Weighted clusters for the spin-1/2 Heisenberg model in a field on the maple-leaf lattice with centred hexagons, J = (1, 0.8, 0.5, 0.4), h = 1.5

Spins 1/2 sit on the infinite maple-leaf lattice with centred hexagons. Its 2D cell has seven sites (A1 to A6, B), and A5(0,−1) is A5 shifted by (0,−1) cells. Each cell's 21 bonds form four symmetry classes:
class 1, J₁ = 1: A1–A3, A1–A4, A2–A5(0,−1), A2–A6(0,−1), A3–A4, A5–A6 (making triangles)
class 2, J₂ = 0.8: A1–A2, A3–A6, A4–A5(1,0) (making dimers)
class 3, J₃ = 0.5: A1–A5(1,0), A1–A6(0,−1), A2–A3, A2–A4(−1,−1), A3–A5, A4–A6 (making hexagons)
class 4, J₄ = 0.4: A1–B(1,0), A2–B, A3–B, A4–B(1,1), A5–B, A6–B(1,1) (spokes, making six-arm stars)
H = Σ J Sᵢ·Sⱼ − h Σ Sᶻᵢ counts each bond once, with h = 1.5 and ħ = 1. Bound the ground-state energy per site, e.

Bounds are rounded outwards (lower ones down, upper ones up), and the levels in the term-by-term sum down. Unless stated otherwise, gaps and percentages come from the printed numbers.

Let c₁, c₂, c₃, c₄ be the means of ⟨S·S⟩ over each class and m(A), m(B) those of ⟨Sᶻ⟩ over each letter's sites. Then e = (6/7)c₁ + (12/35)c₂ + (3/7)c₃ + (12/35)c₄ − (9/7)m(A) − (3/14)m(B). Let each bond take the field (5/14)|J| from an A site and 0.625 |J| from a B site. One bond splits by its total Sᶻ, with levels −0.75, 0.25, −3/28, 17/28 in class 1; −0.6, 0.2, −3/35, 17/35 in class 2; −0.375, 0.125, −3/56, 17/56 in class 3; −0.1 ± √(0.2² + (3/56)²), −27/280, 83/280 in class 4. Term by term, e ≥ −(6/7) × 0.75 − (3/7) × 0.6 − (6/7) × 0.375 − (6/7) × 0.3071 > −1.4847.

Any state bounds e from above. These repeat a unit along the given cell vectors, perhaps with commuting or disjoint gates on top, so that interval arithmetic can evaluate them on the infinite lattice.
optimized unit | repeated by | e ≤
21 unentangled spins | (1,2) (1,−1) | −0.4477
21 spins with 63 commuting gates exp(−iθSᶻSᶻ), one a bond, in local axes | (1,2) (1,−1) | −0.5317
one 15-site and one 6-site cluster | (1,2) (1,−1) | −0.5341
one 15-site and one 6-site cluster joined by four 4-site and one 3-site gate | (1,2) (1,−1) | −0.5469

For Anderson's cluster bound, spread one cell's total couplings, 6 for c₁, 2.4 for c₂, 3 for c₃, 2.4 for c₄, −9 for m(A) and −1.5 for m(B), over the matching terms in a cluster, to make an operator W. Averaged over its symmetry copies, ⟨W⟩ = 7e in the ground state, so e ≥ λ/7 for its lowest eigenvalue λ. The weights can be tuned, and other terms added with weights that cancel over equivalent places, since neither changes that average. These are six of 50 clusters tried with tuned weights, each the best trade-off of bound and simplicity in its size range, except V, picked as a weaker contrast:
I, a triangle with three of its nine neighbours: A1, A2, A3, A6(0,−1), B, A4
II, a class-1 bond with six of its eight neighbours: A1, A3, A2, A4, A6(0,−1), A5(1,0), B, A6
III, a class-2 bond with its eight neighbours: A1, A2, A3, A6(0,−1), B, B(1,0), A4, A5(0,−1), A5(1,0), A4(−1,−1)
IV, a class-2 bond with its eight neighbours and two further sites: A1, A2, A3, A6(0,−1), B, B(1,0), A4, A5(0,−1), A5(1,0), A4(−1,−1), A6, A3(0,−1)
V, a class-1 triangle with its nine neighbours: A1, A3, A4, A2, A6, A5(1,0), A5, A6(0,−1), A2(1,1), B, B(1,0), B(1,1)
VI, a class-2 bond with its eight neighbours and four further sites: A1, A2, A3, A6(0,−1), B, B(1,0), A4, A5(0,−1), A5(1,0), A4(−1,−1), A5, A4(0,−1), A6, A3(0,−1)

The table has certified lower bounds on e, with the number of free weights in brackets. The gap is from a row's best bound to the best trial state's energy, relative to that energy's magnitude, 0.5469.
cluster | sites | bonds by class | equal weights | tuned weights | added pair terms | added three-site terms | gap | seconds
I | 6 | 4+1+2+2 | −0.7193 | −0.6149 (9) | −0.6079 (21) | −0.5964 (35) | 9.1% | 0.2
II | 8 | 4+3+4+2 | −0.7227 | −0.5917 (15) | −0.5876 (45) | −0.5769 (117) | 5.5% | 1
III | 10 | 6+3+4+6 | −0.6370 | −0.5788 (9) | −0.5740 (27) | −0.5677 (65) | 3.8% | 2
IV | 12 | 6+5+6+6 | −0.6572 | −0.5720 (12) | −0.5669 (44) | −0.5619 (156) | 2.7% | 25
V | 12 | 6+3+6+9 | −0.6409 | −0.5741 (6) | −0.5719 (18) | −0.5641 (58) | 3.1% | 9
VI | 14 | 8+5+8+8 | −0.6367 | −0.5683 (16) | −0.5633 (62) | not run | 3.0% | 31
On IV, tuned weights close 77% of the gap from −0.6572, added pair terms 4.6% and added three-site terms 4.5%.

Number the sites of IV from 1 to 12. Each row's terms share its weight evenly.
for | terms | equal weight | mean in a ground state of that W | tuned weight
c₁ | 1–3, 2–4 | 2 | 0.041 | 2.45
c₁ | 1–7, 2–8 | 2 | −0.273 | 1.89
c₁ | 3–7, 4–8 | 2 | −0.488 | 1.66
c₂ | 1–2 | 0.48 | −0.343 | 1.29
c₂ | 3–11, 4–12 | 0.96 | −0.023 | 0.52
c₂ | 7–9, 8–10 | 0.96 | −0.062 | 0.59
c₃ | 1–4, 2–3 | 1 | −0.302 | 1.71
c₃ | 1–9, 2–10 | 1 | −0.098 | 0.87
c₃ | 7–11, 8–12 | 1 | 0.001 | 0.42
c₄ | 1–6, 2–5 | 0.8 | −0.007 | 1.05
c₄ | 3–5, 4–6 | 0.8 | −0.101 | 0.85
c₄ | 5–10, 6–9 | 0.8 | 0.170 | 0.5
m(A) | 1, 2 | −1.8 | 0.037 | −3.77
m(A) | 3, 4 | −1.8 | 0.036 | −2.66
m(A) | 7, 8 | −1.8 | 0.048 | −1.65
m(A) | 9, 10 | −1.8 | 0.439 | −0.7
m(A) | 11, 12 | −1.8 | 0.486 | −0.22
m(B) | 5, 6 | −1.5 | 0.454 | −1.5
Equal weights let m(A) be 0.036 on site 3 but 0.486 on the equivalent site 11. Tuning gives these two terms the weights −1.3 and −0.11, and both means become 0.169 in a mixture of the tuned W's lowest states. For total Sᶻ = 1, 2, 3, 4, 5, W's lowest levels are −3.9177, −4.0027, −4.0051, −3.9029, −3.4272, and no other sector goes below the least of them. With these rounded weights, interval Cholesky factorization proves W ≥ −4.0051, so e ≥ −0.5722. The table's −0.5720 comes from a separate certificate, with the weights tuned to seven decimals.

That optimum still tells apart operators that the lattice makes equivalent. Added terms equalize the sets (a), (b) and (c) in turn, each the best of up to four tried, using six of the 32 further free weights.
set | added terms | mean just before its turn | weight
(a) | Sᶻ₁Sᶻ₈, Sᶻ₂Sᶻ₇ | 0.111 | −0.76
(a) | Sᶻ₁Sᶻ₁₁, Sᶻ₂Sᶻ₁₂ | 0.135 | 0.16
(a) | Sᶻ₃Sᶻ₉, Sᶻ₄Sᶻ₁₀ | 0.158 | 0.6
(b) | SˣSˣ + SʸSʸ on 1–8, 2–7 | 0.058 | −0.29
(b) | SˣSˣ + SʸSʸ on 1–11, 2–12 | 0.068 | −0.03
(b) | SˣSˣ + SʸSʸ on 3–9, 4–10 | 0.084 | 0.32
(c) | Sᶻ₁Sᶻ₁₀, Sᶻ₂Sᶻ₉ | −0.009 | 0.12
(c) | Sᶻ₁Sᶻ₁₂, Sᶻ₂Sᶻ₁₁ | −0.018 | 0.04
(c) | Sᶻ₉Sᶻ₁₁, Sᶻ₁₀Sᶻ₁₂ | −0.052 | −0.16
The 18 earlier weights are now 2.36, 2.03, 1.61, 1.21, 0.41, 0.78, 1.55, 1.05, 0.4, 1.16, 0.75, 0.49, −3.84, −2.45, −1.7, −0.8, −0.21, −1.5. With this rounding, W ≥ −3.9838, so e ≥ −0.5692, a gain of 0.003. With unrounded weights, the three steps bring 64%, 23% and 13% of the gain. The table's −0.5669 comes from a separate certificate, with all 44 free weights tuned to seven decimals.

The best lower bound is the table's entry for IV with added three-site terms, whose certificate isn't printed. So −0.5619 ≤ e ≤ −0.5469, which is 0.0992 to 0.1142 below the unentangled state's −0.4477. Diagonalizing 14 sites with periods (1,2) (1,0) gives an uncertified −0.5318, which the upper bound rules out for the infinite lattice.
uncertified mean | optimum of cluster IV | best trial state | difference × coefficient in e
c₁ | −0.1865 | −0.1947 | −0.0070
c₂ | −0.1556 | −0.1583 | −0.0009
c₃ | −0.0790 | −0.0563 | 0.0097
c₄ | 0.0203 | 0.0577 | 0.0128
m(A) | 0.1739 | 0.1694 | 0.0058
m(B) | 0.4583 | 0.4839 | −0.0055
The last column adds up to 0.0149, which differs from cluster IV's gap of 0.0150 owing to rounding.

Retuning cluster IV, without added terms, at other values of h gives these bounds, beside some of its uncertified means:
h | e ≥ | m(A) | m(B)
0 | −0.4175 | 0.00 | 0.00
0.5 | −0.4327 | 0.05 | 0.18
1 | −0.4819 | 0.10 | 0.39
2 | −0.6864 | 0.23 | 0.47
2.5 | −0.8334 | 0.30 | 0.48
3.5 | −1.2572 | 0.50 | 0.50
Used as a trial state at another h, the original ground state has energy e + (−(6/7)m(A) − (1/7)m(B))(h − 1.5), which can't be below that row's bound. Since e ≤ −0.5469, h = 2 gives (6/7)m(A) + (1/7)m(B) ≤ (−0.6864 + 0.5469)/(−0.5) ≤ 0.279 and h = 1 gives (6/7)m(A) + (1/7)m(B) ≥ (−0.4819 + 0.5469)/0.5 ≥ 0.130.